Bounds on the addition energy of a seven-site cluster with 10 bonds in the Hubbard model

The seven sites have one orbital each, and the 10 bonds are 1–2–3–4–5, 1–4, 1–5, 1–6, 1–7, 2–6 and 3–6. The Hamiltonian is H = −t Σ hᵢⱼ + U Σ nᵢ↑nᵢ↓, where hᵢⱼ = Σσ (c†ᵢσ cⱼσ + h.c.) hops along a bond. Here t = −1 and U = 2, so energies are in units of |t|.

E(N) is the lowest energy of this finite lattice model with N electrons and any spin. We bound Δ = E(5) + E(3) − 2E(4).

Bounds are rounded outwards (lower ones down, upper ones up). Differences and percentages come from the printed numbers.

The one-electron levels are −2.3211, −1.3054, −1, −0.3088, 0.5582, 1.2083 and 3.1689, so four free electrons close a shell below a gap of 0.3054. Site by site, the frontier orbitals are (0.38, −0.01, −0.35, 0.48, −0.65, −0.01, −0.29) at −1.3054 and (0, 0.71, 0, 0, 0, −0.71, 0) at −1.

energy | N = 3 | N = 4 | N = 5 | second difference
free electrons | −5.9476 | −7.2530 | −8.2530 | 0.3054
least interaction energy | 0 | 0 | 0 | 0
best determinant found (upper bounds) | −5.316 | −6.148 | −6.649 | 0.331
numerical eigenvector (upper bounds) | −5.427 | −6.284 | −6.945 | 0.196

The numerical eigenvectors have spins 1/2, 0 and 1/2. To prove Δ > 0, lower bounds on E(3) and E(5) must add up to more than 2×(−6.284) = −12.568. For each N we minimize ⟨H⟩ over moments for which ⟨A†B⟩ is a positive semidefinite matrix and ⟨A†(Σnᵢ − N)⟩ = 0, averaging over the symmetry (2↔6), and verify the dual solution in interval arithmetic. For N = 3 and 5 every multiplet has a member with total Sᶻ = ½, so that is fixed too. Operators that lead to an impossible sector are set to annihilate the state. Rung 0 draws A and B from 1, cᵢσ, nᵢ, nᵢ↑nᵢ↓, cᵢ↑cᵢ↓ and the spins Sᵢ, and each later rung adds a family, all together with adjoints, spin-rotated images and i ↔ j.

rung | added | most moments | seconds | E(3) ≥ | E(4) ≥ | E(5) ≥ | Δ ≥ | Δ ≤
0 | – | 223 | 0.2 | −5.948 | −7.253 | −8.253 | −1.633 | 2.134
1 | nᵢ↓cᵢ↑ on the 7 sites | 317 | 0.3 | −5.558 | −6.641 | −7.227 | −0.217 | 0.910
2 | Sᶻᵢcⱼ↑ + S⁻ᵢcⱼ↓ on the 10 bonds | 793 | 1.1 | −5.456 | −6.391 | −7.015 | 0.097 | 0.410
3 | Sᶻᵢcₖ↑ + S⁻ᵢcₖ↓ on the 10 pairs i, k two bonds apart | 1579 | 6.7 | −5.442 | −6.327 | −6.979 | 0.147 | 0.282
4 | nᵢcⱼ↑ on the 10 bonds | 2415 | 20 | −5.431 | −6.304 | −6.966 | 0.171 | 0.236
5 | c†ⱼ↓cᵢ↑cᵢ↓ on the 10 bonds | 3449 | 45 | −5.428 | −6.292 | −6.954 | 0.186 | 0.212
6 | c†ᵢσ cⱼσ′ and cᵢσ cⱼσ′ on the 10 bonds | 3728 | 47 | −5.428 | −6.291 | −6.953 | 0.187 | 0.210

Rung 2 is the first to prove Δ > 0. By the last, four electrons are favoured over both 3 and 5 for every chemical potential between −6.284 + 5.428 = −0.856 and −6.953 + 6.284 = −0.669. Rung 3 shows that the determinants' 0.331 is too high. The last brackets on the three energies are 0.001, 0.007 and 0.008 wide, which makes that on Δ 0.023 wide, or 12% of the trial states' |Δ|.

Rung 4 gives these bounds when it is told less about the sector.

rung 4 with | E(3) ≥ | E(4) ≥ | E(5) ≥ | Δ ≥ | Δ ≤
no condition on Sᶻ | −5.435 | −6.304 | −6.970 | 0.163 | 0.236
only ⟨Σnᵢ⟩ = N | −5.435 | −6.304 | −6.970 | 0.163 | 0.236

These are some of the last rung's uncertified moments, with the symmetry-averaged trial states' in brackets.

moment | N = 3 | N = 4 | N = 5
⟨n₁⟩ | 0.721 (0.721) | 0.745 (0.743) | 0.882 (0.884)
⟨n₂⟩ | 0.231 (0.231) | 0.687 (0.698) | 0.707 (0.706)
⟨n₃⟩ | 0.518 (0.518) | 0.522 (0.517) | 0.707 (0.707)
⟨n₄⟩ | 0.557 (0.557) | 0.585 (0.583) | 0.747 (0.749)
⟨n₅⟩ | 0.521 (0.521) | 0.524 (0.518) | 0.750 (0.751)
⟨n₇⟩ | 0.220 (0.220) | 0.249 (0.244) | 0.498 (0.497)
Σ⟨nᵢ↑nᵢ↓⟩ | 0.190 (0.191) | 0.239 (0.242) | 0.475 (0.485)

Around other electron numbers, rung 4 gives:

N | E(N) ≥ | E(N) ≤ | Δ ≥ | trial Δ | Δ ≤
2 | −4.322 | −4.321 | – | – | –
3 | −5.431 | −5.427 | 0.228 | 0.249 | 0.257
4 | −6.304 | −6.284 | 0.171 | 0.196 | 0.236
5 | −6.966 | −6.945 | 0.664 | 0.746 | 0.788
6 | −6.922 | −6.860 | 0.202 | 0.272 | 0.396
7 | −6.552 | −6.503 | 0.317 | 0.404 | 0.502
8 | −5.767 | −5.742 | – | – | –